Thermal correlation of the spin-½ XY ferromagnet in a field on the orthogonal-dimer chain at T = 4

The infinite orthogonal-dimer chain has sites A, B, C and D in each cell (x). The bonds are A–B, A–C, A–D(−1), B–C, B–D, C–D and their translates, where a bare letter means cell 0. Each site has Pauli matrices X, Y, Z, and H is the sum of −XᵢXⱼ − YᵢYⱼ over bonds and −3 Zᵢ over sites. Bound ⟨X₁X₂⟩, where spin 1 is on A and spin 2 is on B, in any equilibrium state at temperature T = 4 that has all of H's symmetries.

Bounds are rounded outwards (lower ones down, upper ones up), unless marked "about". Gaps come from the printed numbers.

In equilibrium no local operator a can lower the free energy, which gives the energy–entropy balance ⟨a†[H,a]⟩/T ≥ ⟨a†a⟩ ln(⟨a†a⟩/⟨aa†⟩). The right side is convex, and so at least its tangent (1 + t)⟨a†a⟩ − c⟨aa†⟩ whenever c ≥ eᵗ.

Number the nearby sites 3 = C, 4 = D(−1), 5 = D. Then [H, X₁] = 2iZ₁Y₂ + 2iZ₁Y₃ + 2iZ₁Y₄ − 6iY₁ and [H, Z₁] = 2iY₁X₂ − 2iX₁Y₂ + 2iY₁X₃ − 2iX₁Y₃ + 2iY₁X₄ − 2iX₁Y₄, and so on. Symmetry, with complex conjugation, reduces the averages needed below to m₁ = ⟨X₁X₂⟩, m₂ = ⟨Z₁Z₂⟩, m₃ = ⟨X₁X₅⟩, m₄ = ⟨X₁X₄⟩, m₅ = ⟨X₂X₄⟩, m₆ = ⟨Z₂⟩, m₇ = ⟨Z₁⟩ and m₈ = ⟨X₂X₃⟩. Each inequality is scaled to whole numbers.

For a lower bound:
a = Z₂ − iX₁Y₂ + iY₁X₂ − Z₁ has ⟨a†a⟩ = 4 − 8m₁ − 4m₂, ⟨aa†⟩ = 4 + 8m₁ − 4m₂ and ⟨a†[H,a]⟩ = −16 + 40m₁ + 16m₂ − 8m₃ + 8m₄ − 8m₅, and with t = 1/4, c = 9/7 gives −27 + 212m₁ + 27m₂ − 14m₃ + 14m₄ − 14m₅ ≥ 0.
a = X₂ + X₁ − iY₁Z₂ − iZ₁Y₂ has ⟨a†a⟩ = 4 + 4m₂, ⟨aa†⟩ = 4 + 8m₁ − 4m₂ and ⟨a†[H,a]⟩ = −8 + 16m₁ − 8m₂ + 8m₄ + 24m₆ + 24m₇ + 8m₈, and with t = 1, c = 11/4 gives 1 + 26m₁ − 21m₂ + 2m₄ + 6m₆ + 6m₇ + 2m₈ ≥ 0.
The positive operator (1 + X₂X₄)(1 − X₁X₄) gives 1 − m₁ − m₄ + m₅ ≥ 0.
Added with weights 1, 1, 14, these make −12 + 224m₁ + 6m₂ − 14m₃ + 2m₄ + 6m₆ + 6m₇ + 2m₈ ≥ 0. As no m exceeds 1 in size, m₁ ≥ −3/28, about −0.107.

For an upper bound:
a = X₂ + X₁Z₂ + iY₁ + iZ₁Y₂ has ⟨a†a⟩ = 4 − 4m₂, ⟨aa†⟩ = 4 + 4m₂ and ⟨a†[H,a]⟩ = −16m₁ + 8m₄ + 8m₈, and with t = 1/4, c = 9/7 gives 1 − 28m₁ + 71m₂ + 14m₄ + 14m₈ ≥ 0.
a = Z₂ + iX₁Y₂ − iY₁X₂ − Z₁ has ⟨a†a⟩ = 4 + 8m₁ − 4m₂, ⟨aa†⟩ = 4 − 8m₁ − 4m₂ and ⟨a†[H,a]⟩ = 16 + 56m₁ − 16m₂ + 8m₃ + 8m₄ + 8m₅ + 16m₈, and with t = 2, c = 15/2 gives 11 − 35m₁ − 11m₂ + m₃ + m₄ + m₅ + 2m₈ ≥ 0.
Added with weights 2, 13, these make 145 − 511m₁ − m₂ + 13m₃ + 41m₄ + 13m₅ + 54m₈ ≥ 0. As no m exceeds 1 in size, m₁ ≤ 267/511, about 0.523.

Imposing this for every a on k connected sites, at 12 equally spaced t up to ±2.2, with stationarity and positive density matrices on k + 1 sites, is a semidefinite program. Gaps are relative to a 14-site cluster's uncertified 0.19.
k | shapes of k sites | unknown averages | m₁ ≥ | m₁ ≤ | gap | time
1 | 2 | 8 | −0.186 | 1.000 | 624% | 0.1 s
2 | 3 | 22 | 0.079 | 0.354 | 145% | 0.4 s
3 | 3 | 91 | 0.123 | 0.264 | 74% | 4 s

At k = 3, the range is [−0.698, 0.696] without the balance inequalities, [0.080, 0.364] with only the negative t, [0.093, 0.275] with only the positive t, and [0.117, 0.273] with four t up to ±1.8. Leaving out stationarity gives [0.121, 0.266]. At other temperatures, with the t spaced to suit, it is [0.057, 0.071] at T = 16, [0.096, 0.147] at T = 8, [0.106, 0.358] at T = 2 and [0.054, 0.358] at T = 1.